Intermediate Hamiltonians for a soft-core van der Waals well

In the continuum in three dimensions, H = −∇² + V(r) (ħ = 1, mass ½), with V(r) = −200/(1 + r⁶). Bound the lowest level E with ℓ = 0 and with ℓ = 1, by splitting off a solvable Coulomb Hamiltonian H₀ and projecting the rest on N functions. Errors, in brackets, are relative to the binding energy.

Bounds are rounded outwards (lower ones down, upper ones up), and the Sturmians' κ and Z in the safe direction. Errors come from the printed numbers.

Write H = H₀ + W with W > 0. By Cauchy–Schwarz, W ≥ Σ|i⟩(B⁻¹)ᵢⱼ⟨j| for any N functions, where Bᵢⱼ = ⟨i|1/W|j⟩. Bazley takes H₀'s lowest eigenstates, so the levels are bounded below by those of an N×N matrix, but capped at the first level of H₀ that is left out. Ritz's upper bound uses ⟨i|W|j⟩ in place of B⁻¹. Integrals and eigenvalues are enclosed in interval arithmetic, and errors are measured from the middle of a validated node count's interval. The tables give that matrix's lowest eigenvalue, the cap, and the resulting bounds.

For ℓ = 0, −184.1880 < E < −184.1879, and the next level is between −147.29 and −147.28. The base potential −135/r leaves W = 135/r − 200/(1 + r⁶). H₀'s levels begin −4556.25, −18225/16 and −506.25, and its first two reduced radial functions are r e^(−135r/2) and (1 − 135r/4)r e^(−135r/4). In the first, ⟨1/W⟩ ≈ 0.0001722595, whose inverse 5805.20 replaces ⟨W⟩ ≈ 8912.50. For N = 2, with normalized functions, B ≈ [[0.0001722595, −0.00006938195], [−0.00006938195, 0.0007813055]] and B⁻¹ ≈ [[6020.53, 534.639], [534.639, 1327.39]].
N | matrix's lowest | cap | lower | Ritz | lower, next level
1 | 1248.9 | −18225/16 | −1140 (519%) | 4357 (2470%) | −1140 (674%)
2 | −6.1 | −506.25 | −507 (175%) | 86 (147%) | −507 (244%)
3 | −150.8 | −18225/64 | −285 (55%) | −130 (29%) | −285 (94%)
4 | −185.158 | −729/4 | −185.16 (0.53%) | −174.3 (5.4%) | −183 (24%)
6 | −184.578 | −18225/196 | −184.58 (0.21%) | −184.00 (0.10%) | −151.5 (2.9%)
The cap sets the lower bound on E at N = 1, 2 and 3.

The deeper base −180/r, tuned for N = 6, has the levels −8100, −2025 and −900. In its lowest state, ⟨1/W⟩ ≈ 0.0000949521, whose inverse 10531.6 replaces ⟨W⟩ ≈ 16000.0000001. For N = 2, with normalized functions, B ≈ [[0.0000949521, −0.0000369087], [−0.0000369087, 0.000405863]] and B⁻¹ ≈ [[10917.5, 992.829], [992.829, 2554.17]].
N | matrix's lowest | cap | lower | Ritz | lower, next level
1 | 2431.6 | −2025 | −2025 (999%) | 7901 (4390%) | −2025 (1270%)
2 | 158.5 | −900 | −900 (389%) | 308 (267%) | −900 (511%)
3 | −104.1 | −506.25 | −507 (175%) | −75 (59%) | −507 (244%)
4 | −164.6 | −324 | −324 (76%) | −155 (16%) | −324 (120%)
6 | −184.2852 | −8100/49 | −184.286 (0.053%) | −184.105 (0.045%) | −166 (13%)
The cap sets the lower bound on E at N = 1, 2, 3 and 4.

Bound Coulomb states are not complete, but the Sturmians Sₙ, which are r e^(−κr) times Laguerre polynomials orthonormal in the weight 1/r, are. With a base −Z/r, they make H₀ + κ² diagonal, with entries 2κ(n + 1) − Z for n = 0, 1, …. Projecting W on Sₙ/r then proves E ≥ −κ² if that diagonal plus B⁻¹ is positive, and no omitted entry is negative. Any Z ≥ 128 keeps W positive, and Z is taken about as large as the omitted entries allow. The Ritz column uses its own κ, at which −κ² is its result. For N = 1, κ = 33.8 and Z = 135 give the entries −67.4 and 0.2, and B⁻¹ ≈ 128.940 lifts the first to 62. For N = 2, κ = 22.5 and Z = 135 give the entries −90, −45 and 0. Then B ≈ [[0.00795097, −0.000430424], [−0.000430424, 0.00863629]], and the sum [[36.1111, 6.28525], [6.28525, 71.1037]] has determinant 2500.
N | κ | Z | lower | Sturmian Ritz | time
1 | 33.8 | 135 | −1143 (521%) | −98 (47%) | 0.1 s
2 | 22.5 | 135 | −507 (175%) | −148 (20%) | 0.3 s
3 | 16.9 | 135 | −286 (55%) | −170 (7.7%) | 0.6 s
4 | 13.605 | 136 | −185.10 (0.50%) | −179.5 (2.5%) | 1.2 s
6 | 13.57254 | 190 | −184.214 (0.014%) | −184.112 (0.041%) | 1.3 s
From below, six Sturmians beat the best result with six bound states.

For ℓ = 1, −169.4033 < E < −169.4032, and the next level is between −126.44 and −126.43. With the base −135/r, H₀'s levels begin −18225/16, −506.25 and −18225/64, and its first two reduced radial functions are r²e^(−135r/4) and (1 − 45r/4)r²e^(−45r/2). In the first, ⟨1/W⟩ ≈ 0.000634500, whose inverse 1576.04 replaces ⟨W⟩ ≈ 2078.13. For N = 2, with normalized functions, B ≈ [[0.000634500, −0.000279377], [−0.000279377, 0.00205128]] and B⁻¹ ≈ [[1676.59, 228.345], [228.345, 518.600]].
N | matrix's lowest | cap | lower | Ritz | lower, next level
1 | 437.0 | −506.25 | −507 (199%) | 940 (655%) | −507 (301%)
2 | −73.0 | −18225/64 | −285 (68%) | −20 (88%) | −285 (125%)
3 | −163.90 | −729/4 | −183 (8.0%) | −140 (17%) | −183 (45%)
4 | −171.24 | −2025/16 | −171.3 (1.1%) | −168.3 (0.65%) | −131.7 (4.2%)
6 | −170.097 | −18225/256 | −170.10 (0.41%) | −169.13 (0.16%) | −127.9 (1.2%)
The cap sets the lower bound on E at N = 1, 2 and 3.

The deeper base −200/r, tuned for N = 6, has the levels −2500, −10000/9 and −625. In its lowest state, ⟨1/W⟩ ≈ 0.000266142, whose inverse 3757.39 replaces ⟨W⟩ ≈ 4800.00003. For N = 2, with normalized functions, B ≈ [[0.00026614240, −0.00010305686], [−0.00010305686, 0.00073212728]] and B⁻¹ ≈ [[3973.998, 559.3942], [559.3942, 1444.625]].
N | matrix's lowest | cap | lower | Ritz | lower, next level
1 | 1257.4 | −10000/9 | −1112 (556%) | 2301 (1460%) | −1112 (780%)
2 | 104.9 | −625 | −625 (269%) | 195 (215%) | −625 (394%)
3 | −95.8 | −400 | −400 (136%) | −71 (58%) | −400 (216%)
4 | −153.9 | −2500/9 | −278 (64%) | −144 (15%) | −278 (120%)
6 | −169.4481 | −625/4 | −169.449 (0.027%) | −169.10 (0.18%) | −157 (24%)
The cap sets the lower bound on E at N = 1, 2, 3 and 4.

With Sturmians, the entries are 2κ(n + 2) − Z. For N = 1, κ = 22.5 and Z = 135 give the entries −45 and 0, and B⁻¹ ≈ 116.479 lifts the first to 71. For N = 2, κ = 16.9 and Z = 135 give the entries −67.4, −33.6 and 0.2. Then B ≈ [[0.009102071, −0.001130943], [−0.001130943, 0.01065268]], and the sum [[43.9337, 11.8198], [11.8198, 61.5279]] has determinant 2600.
N | κ | Z | lower | Sturmian Ritz | time
1 | 22.5 | 135 | −507 (199%) | −98 (42%) | 0.1 s
2 | 16.9 | 135 | −286 (69%) | −139 (18%) | 0.3 s
3 | 13.5 | 135 | −183 (8.0%) | −159 (6.1%) | 0.6 s
4 | 13.025 | 156 | −169.66 (0.15%) | −167.4 (1.2%) | 0.9 s
6 | 13.01598 | 208 | −169.416 (0.0075%) | −169.18 (0.13%) | 1.5 s
From below, six Sturmians beat the best result with six bound states.